H₂⁺ at a bond length of 1.5 in a trap: a lower bound from the local energy, built term by term

An electron moves around two fixed nuclei on the z axis: A, of charge 1, at z = −0.75, and B, of charge 1, at z = 0.75. Its distances are a from A, b from B and r from the origin. A harmonic trap of frequency 0.8 is centred on the origin. E is the ground-state energy. In atomic units, without the constant Coulomb energy between A and B,
  H = −∇²/2 + V, with V = −1/a − 1/b + 8r²/25.
A large variational calculation gives E ≈ −0.80945 (computed). The task is to prove a lower bound without a basis set.

Use the prolate spheroidal coordinates λ = 2(a + b)/3 and μ = 2(a − b)/3, and let p = λ² − μ², so that λ ≥ 1, −1 ≤ μ ≤ 1 and V = 9(−1 + λ² + μ²)/50 − 8λ/(3p). The lowest state is unique and has no nodes, so it is a function of λ and μ that is even in μ. With Δ = ∇²,
  |∇λ|² = 16(λ² − 1)/(9p), |∇μ|² = 16(1 − μ²)/(9p), ∇λ·∇μ = 0, Δλ = 32λ/(9p), Δμ = −32μ/(9p).

The local energy of φ = exp(−S) is
  W = Hφ/φ = V + ΔS/2 − |∇S|²/2.
For any state ψ of this form, integration by parts gives ⟨ψ|H − W|ψ⟩ = ∫|∇ψ − ψ∇φ/φ|²/2 ≥ 0, so E ≥ inf W (Barta's inequality). Here S must be finite inside the region. It may have cusps, but no kink across a surface, which would add a delta function to W. W is concave in the coefficients of S, so optimizing them is a convex problem with one constraint for each configuration, and only a few constraints are active. Adding a multiple of f to S changes W at the rate Δf/2 − ∇S·∇f. It can raise the best bound by at most its coefficient times the sum of these rates, weighted by the active constraints' Lagrange multipliers. Limits are for ε → 0⁺. Where W diverges, the constraint is that its leading coefficient is not negative, and the rates are those of that coefficient. The rates use the printed coefficients. Multipliers and optimized values are only computed. The multipliers add up to 1, apart from those where W diverges, and negligible ones are left out. “Proved” means that W ≥ the bound, with its denominators cleared, was verified rigorously for all configurations by Bernstein subdivision. Proved bounds are rounded down, and the gaps and their percentages come from the bounds and E as printed.

Start with S = αλ, for which
  W = −8α²(λ² − 1)/(9p) + 9(−1 + λ² + μ²)/50 + 8(2α − 3)λ/(9p).
With α = 1.6, E ≥ −1.67 is proved, which leaves a gap of 0.86 to the computed E.
At the optimum, the active constraint is:
  (1) λ = 1.37, μ = 1 (on the axis, 0.28 from B): multiplier 1
Constraint (1) lies on μ = 1, where
  W = −8α²/9 + 9λ²/50 + 8(2α − 3)λ/(9(λ² − 1)).

Each new term comes from a scan of simple ones, with constants sized from the variational wave function. Every candidate in turn is added, with all the coefficients roughly optimized, and one is picked by how much of the gap it closes, with a penalty for a long Δf. The other candidates shown are sampled afterwards, favouring those that gain, but leaving out any that beat it or nearly tie. Pairs of the candidates shown are tried too, though some may be skipped. A pair is kept only if it looks clearly better than those tried that include the term picked and have no tiny coefficient. The search also tries dropping a term that it added earlier, or changing any constant in it. These tries are reported only when they are adopted.

Round 1. About 30 candidates are tried for a term βf, including these:
  f = λμ⁴, Δf = 32λ(2μ² − 3μ⁴)/(3p).
  f = ln(3 − μ²), Δf = (32(3μ² − 1)/(3 − μ²) + 64(μ⁴ − μ²)/(3 − μ²)²)/(9p).
  f = μ⁴/λ², Δf = 32(2μ²/λ² − μ⁴/λ⁴ − 3μ⁴/λ²)/(3p).
  f = μ⁴, Δf = 64(3μ² − 5μ⁴)/(9p).
  f = μ², Δf = 32(1 − 3μ²)/(9p).
One more from the sample is left out, because its weighted sum of rates is unreliable.
With all the coefficients optimized again:
  f | rate at (1) | best β | bound
  λμ⁴ | −11 | −0.074 | −1.15
  ln(3 − μ²) | 2.0 | 0.51 | −1.02
  μ⁴/λ² | −2.8 | −0.24 | −1.25
  μ⁴ | −8.1 | −0.11 | −1.15
  μ² | −4.1 | −0.19 | −0.99
Keep μ², so that S = αλ + βμ².
With β = −0.19 and α = 1.3, E ≥ −0.997 is proved, which leaves a gap of 0.19.
At the optimum, the active constraints are:
  (1) λ = 1.47, μ = 0 (in the midplane): multiplier 0.79
  (2) λ = 1.46, μ = 1 (on the axis, 0.35 from B): multiplier 0.21
Constraint (1) lies on μ = 0, where
  W = 16β/(9λ²) − 8α²(λ² − 1)/(9λ²) + 8(2α − 3)/(9λ) + 9(λ² − 1)/50.

Round 2. About 25 candidates are tried for a term γf, including these:
  f = μ⁴/λ, Δf = 32(6μ²/λ − μ⁴/λ³ − 10μ⁴/λ)/(9p).
  f = ln(1 + λ²), Δf = (32(3λ² − 1)/(1 + λ²) + 64(λ² − λ⁴)/(1 + λ²)²)/(9p).
  f = ln(3 − μ²).
  f = ln(λ), Δf = 16(1/λ² + 1)/(9p).
  f = λμ², Δf = 32(λ − 2λμ²)/(9p).
  f = ln(5 + λ + μ) + ln(5 + λ − μ), Δf = (32(λ − μ)/(5 + λ + μ) + 16(μ² − λ²)/(5 + λ + μ)² + 32(λ + μ)/(5 + λ − μ) + 16(μ² − λ²)/(5 + λ − μ)²)/(9p).
  f = λ², Δf = 32(3λ² − 1)/(9p).
With all the coefficients optimized again:
  f | rates at (1), (2) | weighted sum | best γ | bound
  μ⁴/λ | 0, −3.7 | −0.78 | −0.0051 | −0.989
  ln(1 + λ²) | −0.14, −0.22 | −0.16 | −1.3 | −0.843
  ln(3 − μ²) | −0.27, 1.6 | 0.12 | 0.044 | −0.989
  ln(λ) | −0.24, −0.43 | −0.28 | −0.47 | −0.889
  λμ² | 1.21, −4.60 | −0.010 | no gain (meaning under about 1% of what is left to gain)
  ln(5 + λ + μ) + ln(5 + λ − μ) | −0.052, 0.026 | −0.036 | −5.9 | −0.884
  λ² | 0.86, 1.7 | 1.0 | 0.15 | −0.824
Keep λ², so that S = αλ + βμ² + γλ².
With γ = 0.154, β = −0.1545 and α = 0.883, E ≥ −0.824 is proved, which leaves a gap of 0.015.
At the optimum, the active constraints are:
  (1) λ = 1.8, μ = 0 (in the midplane): multiplier 0.84
  (2) λ = 1, μ = 0 (between A and B, in the midplane): W = 16α/9 + 16β/9 + 32γ/9 − 8/3, multiplier 0.16
  (3) λ = 1 + ε, μ = 1 (at B): εW → 8α/9 − 16β/9 + 16γ/9 − 4/3, multiplier 0.42

Round 3. About 20 candidates are tried for a term δf, including these:
  f = μ⁴.
  f = 1/λ, Δf = −32/(9λ³p).
  f = ln(3 − μ²).
  f = λμ⁴.
  f = μ²/λ, Δf = 32(1/λ − μ²/λ³ − 3μ²/λ)/(9p).
With all the coefficients optimized again:
  f | rates at (1), (2), (3) | weighted sum | best δ | bound
  μ⁴ | 0, 0, −3.6 | −1.5 | −0.0058 | −0.8157
  1/λ | 0.45, −1.8, −0.89 | −0.28 | −0.023 | −0.8205
  ln(3 − μ²) | −0.18, −0.59, 0.89 | 0.13 | 0.075 | −0.8166
  λμ⁴ | 0, 0, −2.7 | −1.1 | −0.0057 | −0.8187
  μ²/λ | 0.30, 1.8, −2.7 | −0.59 | no gain
Keep μ⁴, so that S = αλ + βμ² + γλ² + δμ⁴.
With δ = −0.0057, γ = 0.155, β = −0.1457 and α = 0.877, E ≥ −0.816 is proved, which leaves a gap of 0.0066.
At the optimum, the active constraints are:
  (1) λ = 1.8, μ = 0 (in the midplane): multiplier 0.74
  (2) λ = 1, μ = 0.79 (between A and B, 0.16 from B): multiplier 0.13
  (3) λ = 1.8, μ = 0.78 (0.77 from B): multiplier 0.09
  (4) λ = 1, μ = 0 (between A and B, in the midplane): W = 16α/9 + 16β/9 + 32γ/9 − 8/3, multiplier 0.04
Constraint (2) lies on λ = 1, where
  W = 16β/9 + (1600δ + 27)μ²/150 + 8(2α + 4γ − 3)/(9(1 − μ²)) − 32βμ²/(9(1 − μ²)) − 64δμ⁴/(9(1 − μ²)) − 8(2βμ + 4δμ³)²/9.

Round 4. About 19 candidates are tried for a term ηf, including these:
  f = ln(1.5 − μ²), Δf = (32(3μ² − 1)/(1.5 − μ²) + 64(μ⁴ − μ²)/(1.5 − μ²)²)/(9p).
  f = μ²/λ.
  f = ln(10 + λ²), Δf = (32(3λ² − 1)/(10 + λ²) + 64(λ² − λ⁴)/(10 + λ²)²)/(9p).
  f = λμ⁴.
  f = ln(λ).
With all the coefficients optimized again:
  f | rates at (1), (2), (3), (4) | weighted sum | best η | bound
  ln(1.5 − μ²) | −0.37, 1.0, 0.11, −1.2 | −0.18 | −0.00075 | −0.8156
  μ²/λ | 0.30, −6.4, 0.082, 1.8 | −0.53 | no gain
  ln(10 + λ²) | −0.164, 0.860, −0.201, 0.323 | −0.015 | −0.35 | −0.8103
  λμ⁴ | 0, 2.0, −0.20, 0 | 0.24 | no gain
  ln(λ) | −0.62, 4.7, −0.76, 1.8 | 0.16 | 0.050 | −0.8119
Keep ln(10 + λ²), so that S = αλ + βμ² + γλ² + δμ⁴ + η ln(10 + λ²).
With η = −0.35, δ = −0.0058, γ = 0.1762, β = −0.14456 and α = 0.9011, E ≥ −0.81039 is proved, which leaves a gap of 0.00094.
At the optimum, the active constraints are:
  (1) λ = 1.23, μ = 0 (in the midplane): multiplier 0.32
  (2) λ = 1.23, μ = 0.79 (0.33 from B): multiplier 0.3
  (3) λ = 2.2, μ = 0 (in the midplane): multiplier 0.28
  (4) λ = 2.19, μ = 0.79 (1.1 from B): multiplier 0.1

Round 5. About 13 candidates are tried for a term ζf, including these:
  f = 1/λ.
  f = μ⁴/λ².
  f = 1/(0.5 + λ + μ) + 1/(0.5 + λ − μ), Δf = (32(μ − λ)/(0.5 + λ + μ)² + 32(λ² − μ²)/(0.5 + λ + μ)³ − 32(λ + μ)/(0.5 + λ − μ)² + 32(λ² − μ²)/(0.5 + λ − μ)³)/(9p).
  f = μ²/λ.
With all the coefficients optimized again:
  f | rates at (1), (2), (3), (4) | weighted sum | best ζ | bound
  1/λ | −0.13, −0.22, 0.42, 0.49 | 0.059 | 0.0072 | −0.80988
  μ⁴/λ² | 0, 0.071, 0, 0.20 | 0.041 | no gain
  1/(0.5 + λ + μ) + 1/(0.5 + λ − μ) | 0.23, −0.62, 0.57, 0.82 | 0.13 | 0.00039 | −0.81031
  μ²/λ | 0.955, −1.32, 0.167, 0.163 | −0.027 | no gain
Keep 1/λ, so that S = αλ + βμ² + γλ² + δμ⁴ + η ln(10 + λ²) + ζ/λ.
With ζ = 0.007, η = −0.427, δ = −0.0058, γ = 0.17815, β = −0.14447 and α = 0.91725, E ≥ −0.80989 is proved, which leaves a gap of 0.00044.
At the optimum, the active constraints are:
  (1) λ = 1.37, μ = 0 (in the midplane): multiplier 0.4995
  (2) λ = 2.33, μ = 0.79 (1.2 from B): multiplier 0.25
  (3) λ = 1.37, μ = 0.79 (0.44 from B): multiplier 0.19
  (4) λ = 1, μ = 0.79 (between A and B, 0.16 from B): multiplier 0.06
  (5) λ = 2.3, μ = 0 (in the midplane): multiplier 0.0005

Round 6. About 12 candidates are tried for a term κf, including these:
  f = 1/(0.5 + λ + μ) + 1/(0.5 + λ − μ).
  f = 1/(1.3 + μ) + 1/(1.3 − μ), Δf = (32μ/(1.3 + μ)² + 32(1 − μ²)/(1.3 + μ)³ − 32μ/(1.3 − μ)² + 32(1 − μ²)/(1.3 − μ)³)/(9p).
  f = ln(1.5 − μ²).
  f = ln(0.5 + λ + μ) + ln(0.5 + λ − μ), Δf = (32(λ − μ)/(0.5 + λ + μ) + 16(μ² − λ²)/(0.5 + λ + μ)² + 32(λ + μ)/(0.5 + λ − μ) + 16(μ² − λ²)/(0.5 + λ − μ)²)/(9p).
With all the coefficients optimized again:
  f | rates at (1), (2), (3), (4), (5) | weighted sum | best κ | bound
  1/(0.5 + λ + μ) + 1/(0.5 + λ − μ) | 0.42, 0.77, 0.47, −11, 0.56 | −0.17 | no gain
  1/(1.3 + μ) + 1/(1.3 − μ) | 0.86, 0.13, 0.49, 1.6, 0.31 | 0.65 | 0.00018 | −0.809784
  ln(1.5 − μ²) | −0.63, 0.082, 0.31, 1.0, −0.22 | −0.18 | −0.00076 | −0.809777
  ln(0.5 + λ + μ) + ln(0.5 + λ − μ) | −0.28, −1.6, 0.078, 10, −1.3 | 0.074 | no gain
Keep ln(1.5 − μ²), so that S = αλ + βμ² + γλ² + δμ⁴ + η ln(10 + λ²) + ζ/λ + κ ln(1.5 − μ²).
With κ = −0.0007, ζ = 0.007, η = −0.427, δ = −0.00608, γ = 0.17816, β = −0.14482 and α = 0.91717, E ≥ −0.80979 is proved, which leaves a gap of 0.00034.

In all, S = 0.91717λ − 0.14482μ² + 0.17816λ² − 0.00608μ⁴ − 0.427 ln(10 + λ²) + 0.007/λ − 0.0007 ln(1.5 − μ²)
gives E ≥ −0.80979. The gap is 0.040% of the first one. Optimized, all the terms give −0.80978, and leaving out one that was added earlier would give:
  without μ²: −0.861
  without λ²: −0.841
  without μ⁴: −0.8122
  without ln(10 + λ²): −0.8123
  without 1/λ: −0.81024